Anticommutation bounds for the Kitaev–Heisenberg model on a 7-site fragment of the simple cubic lattice

With Pauli matrices X, Y, Z on 7 sites, H is the sum of
−4XᵢXⱼ − YᵢYⱼ − ZᵢZⱼ on i–j = 3–4, 5–7
−XᵢXⱼ − 4YᵢYⱼ − ZᵢZⱼ on i–j = 2–4, 3–5, 6–7
−XᵢXⱼ − YᵢYⱼ − 4ZᵢZⱼ on i–j = 1–4, 3–6
Bound its lowest eigenvalue E₀.

Bounds, including those on the stars' eigenvalues, are rounded outwards (lower ones down, upper ones up). Percentages come from the printed bounds.

The 21 terms alone give E₀ ≥ −7×4 − 14×1 = −42. If strings P anticommute in pairs, (Σ cP)² = Σ c². Split H into such groups, and add up their minima:
  −4X₃X₄ − 4Y₃Y₅ − 4Z₃Z₆ ≥ −√48
  −Y₃Y₄ − Z₂Z₄ − X₁X₄ ≥ −√3
  −Z₃Z₄ − X₂X₄ − Y₁Y₄ ≥ −√3
  −4X₅X₇ − 4Y₆Y₇ ≥ −√32
  −Y₅Y₇ − Z₃Z₅ ≥ −√2
  −Z₅Z₇ − X₃X₅ ≥ −√2
  −4Y₂Y₄ − 4Z₁Z₄ ≥ −√32
  −X₆X₇ − Y₃Y₆ ≥ −√2
  −Z₆Z₇ − X₃X₆ ≥ −√2
So E₀ ≥ −√48 − 2×√3 − 2×√32 − 4×√2 ≥ −27.363.

Halving some terms between two groups does better:
  −2X₃X₄ − 4Y₂Y₄ − 4Z₁Z₄ ≥ −6
  −2X₃X₄ − 4Y₃Y₅ − 4Z₃Z₆ ≥ −6
  −0.5Y₃Y₄ − Z₂Z₄ − X₁X₄ ≥ −1.5
  −0.5Y₃Y₄ − Z₃Z₅ − X₃X₆ ≥ −1.5
  −0.5Z₃Z₄ − X₂X₄ − Y₁Y₄ ≥ −1.5
  −0.5Z₃Z₄ − X₃X₅ − Y₃Y₆ ≥ −1.5
  −4X₅X₇ − 4Y₆Y₇ ≥ −√32
  −Y₅Y₇ − Z₆Z₇ ≥ −√2
  −Z₅Z₇ − X₆X₇ ≥ −√2
So E₀ ≥ −2×6 − 4×1.5 − √32 − 2×√2 ≥ −26.486.

Or split H into stars, each with half of each of one site's bonds. Their lowest eigenvalues are at least −2.001 for {1,2}, −3.916 for {3,4} and −3.071 for {5,6,7}, so E₀ ≥ −21.047.

From above, take a stabilizer state with Y₃Y₄ = Y₅Y₇ = Y₂Y₄ = Y₃Y₅ = Y₆Y₇ = Y₁Y₄ = +1. Then Y₃Y₆ = Y₅Y₇·Y₃Y₅·Y₆Y₇ = +1. The other 14 terms average 0, as each anticommutes with one of these (X₃X₄ with Y₂Y₄, Z₃Z₄ with Y₂Y₄, X₅X₇ with Y₃Y₅, Z₅Z₇ with Y₃Y₅, X₂X₄ with Y₃Y₄, Z₂Z₄ with Y₃Y₄, X₃X₅ with Y₃Y₄, Z₃Z₅ with Y₃Y₄, …). So E₀ ≤ −3×4 − 4×1 = −16.

Diagonalization certifies −18.91466 ≤ E₀ ≤ −18.91465. Relative to that upper bound, the groups are 40% off, the stars 11% and the stabilizer state 15%. A moment bound minimizes ⟨H⟩ requiring only ⟨O†O⟩ ≥ 0, for O in the span of 1 and:
  the 21 single Paulis (63 moments after symmetry): no gain over −42
  the 21 terms, knowing only which anticommute (Lovász): E₀ ≥ −26.486, 40% off
  the terms, with their true products (147 moments): E₀ ≥ −19.620, 3.7% off
  + all strings on a site or bond (294 moments): E₀ ≥ −19.201, 1.5% off
  + products of touching terms (903 moments, 0.6 s): E₀ ≥ −18.9199, 0.028% off
  + products of any two terms (1350 moments, 2 s): E₀ ≥ −18.91466, <0.001% off

Uncertified means of each type of term:
term | Lovász | last relaxation | a ground state
XX on 3–4, 5–7 | 0.520 | 0.416 | 0.416
YY on 3–4, 5–7 | 0.520 | 0.640 | 0.640
ZZ on 3–4, 5–7 | 0.520 | −0.251 | −0.251
XX on 2–4, 3–5, 6–7 | 0.680 | −0.121 | −0.121
YY on 2–4, 3–5, 6–7 | 0.680 | 0.756 | 0.756
ZZ on 2–4, 3–5, 6–7 | 0.680 | 0.202 | 0.202
XX on 1–4, 3–6 | 0.667 | −0.491 | −0.491
YY on 1–4, 3–6 | 0.667 | 0.823 | 0.823
ZZ on 1–4, 3–6 | 0.667 | 0.603 | 0.603